Low levels of a sum of two powers in six dimensions, bounded by tangent power laws

In the continuum in six dimensions, H = −∇² + V(r) (ħ = 1, mass ½), with V(r) = r − 4/r. A level (n,ℓ) has n radial nodes and angular momentum ℓ. Bound (0,0), (0,1), (1,0), (2,0), (1,2), (0,4), (2,1), (1,3) and (3,0), with errors relative to each level's kinetic energy.

Bounds are rounded outwards (lower ones down, upper ones up). Errors and gaps come from the printed numbers.

Here V′ = 4/r² + 1 is positive, and V″ = −8/r³. If V is a convex function of h(r), each tangent c + a h lies below V and bounds every level from below, by min–max. Concavity gives upper bounds. Any contact radius t is valid. The tables round the best t, and give the tangent's a and c, the level in the potential a h, and the bound that results. Errors are measured from the middle of the node count's intervals, in the last table.

For h = −1/r, rV″ + 2V′ = 2 is positive, so V is convex in h. Then a = 4 + t² and c = 2t. The Coulomb levels give E ≥ c − 0.25a²/N², with N = n + ℓ + 2.5. This is best where t³V′ = 4t + t³ equals 2N².
level | N | t | a | c | level of a h | lower | error
(0,0) | 2.5 | 1.76 | 7.098 | 3.520 | −2.015 | 1.50 | 14%
(0,1) | 3.5 | 2.4 | 9.760 | 4.800 | −1.944 | 2.85 | 13%
(1,0) | 3.5 | 2.4 | 9.760 | 4.800 | −1.944 | 2.85 | 34%
(2,0) | 4.5 | 3 | 13.00 | 6.000 | −2.086 | 3.91 | 47%
(1,2) | 5.5 | 3.6 | 16.96 | 7.200 | −2.377 | 4.82 | 28%
(0,4) | 6.5 | 4.1 | 20.81 | 8.200 | −2.562 | 5.63 | 9.4%
(2,1) | 5.5 | 3.6 | 16.96 | 7.200 | −2.377 | 4.82 | 43%
(1,3) | 6.5 | 4.1 | 20.81 | 8.200 | −2.562 | 5.63 | 26%
(3,0) | 5.5 | 3.6 | 16.96 | 7.200 | −2.377 | 4.82 | 56%

For h = r², rV″ − V′ = −12/r² − 1 is negative, so V is concave in h. Then a = 2/t³ + 0.5/t and c = 0.5t − 6/t. The oscillator gives E ≤ c + M√a, with M = 4n + 2ℓ + 6. This is best where t³V′ = 4t + t³ equals 0.5M².
level | M | t | a | c | level of a h | upper | error
(0,0) | 6 | 2.1 | 0.4541 | −1.807 | 4.043 | 2.24 | 21%
(0,1) | 8 | 2.8 | 0.26968 | −0.743 | 4.154 | 3.42 | 13%
(1,0) | 10 | 3.3 | 0.2072 | −0.168 | 4.552 | 4.39 | 30%
(2,0) | 14 | 4.3 | 0.14143 | 0.755 | 5.265 | 6.02 | 31%
(1,2) | 14 | 4.3 | 0.14143 | 0.755 | 5.265 | 6.02 | 17%
(0,4) | 14 | 4.3 | 0.14143 | 0.755 | 5.265 | 6.02 | 5.5%
(2,1) | 16 | 4.8 | 0.12225 | 1.150 | 5.594 | 6.75 | 25%
(1,3) | 16 | 4.8 | 0.12225 | 1.150 | 5.594 | 6.75 | 14%
(3,0) | 18 | 5.2 | 0.11038 | 1.446 | 5.980 | 7.43 | 31%

For h = r, V″ = −8/r³ is negative, so V is concave in h. Then a = 4/t² + 1 and c = −8/t. By scaling, E ≤ c + ε a^(2/3), where ε is a node-count bound for −∇² + r.
level | ε | t | a | c | level of a h | upper | error
(0,0) | 3.8176 | 2 | 2.000 | −4.0000 | 6.0601 | 2.07 | 13%
(0,1) | 4.6582 | 2.7 | 1.5487 | −2.963 | 6.235 | 3.28 | 6.6%
(1,0) | 5.263 | 3.1 | 1.416 | −2.581 | 6.637 | 4.06 | 17%
(2,0) | 6.5416 | 4.1 | 1.238 | −1.951 | 7.542 | 5.60 | 16%
(1,2) | 6.6697 | 4.1 | 1.238 | −1.951 | 7.690 | 5.74 | 6.6%
(0,4) | 6.8285 | 4.3 | 1.21633 | −1.8605 | 7.7808 | 5.921 | 1.7%
(2,1) | 7.1899 | 4.5 | 1.19753 | −1.7778 | 8.1080 | 6.34 | 10%
(1,3) | 7.3215 | 4.6 | 1.189 | −1.739 | 8.217 | 6.48 | 4.6%
(3,0) | 7.7098 | 4.9 | 1.1666 | −1.633 | 8.544 | 6.92 | 14%

A validated node count gives the true levels. They are shown with the gap between the best bounds above, the uncertified kinetic energy and mean radius, and the local power 1 + rV″/V′ there:
level | E between | envelope gap | ⟨T⟩ | ⟨r⟩ | power
(0,0) | 1.797 and 1.798 | 27% | 2.15 | 1.97 | −0.02
(0,1) | 3.137 and 3.138 | 20% | 2.15 | 2.64 | 0.27
(1,0) | 3.663 and 3.664 | 51% | 2.39 | 3.03 | 0.39
(2,0) | 5.177 and 5.178 | 63% | 2.70 | 3.94 | 0.59
(1,2) | 5.567 and 5.568 | 35% | 2.63 | 4.10 | 0.62
(0,4) | 5.8767 and 5.8768 | 11% | 2.62 | 4.25 | 0.64
(2,1) | 6.046 and 6.047 | 54% | 2.82 | 4.43 | 0.66
(1,3) | 6.350 and 6.351 | 30% | 2.79 | 4.57 | 0.68
(3,0) | 6.499 and 6.500 | 70% | 3.01 | 4.76 | 0.70

Of the eight steps between these levels in order of energy, the envelopes prove (0,0) < (0,1).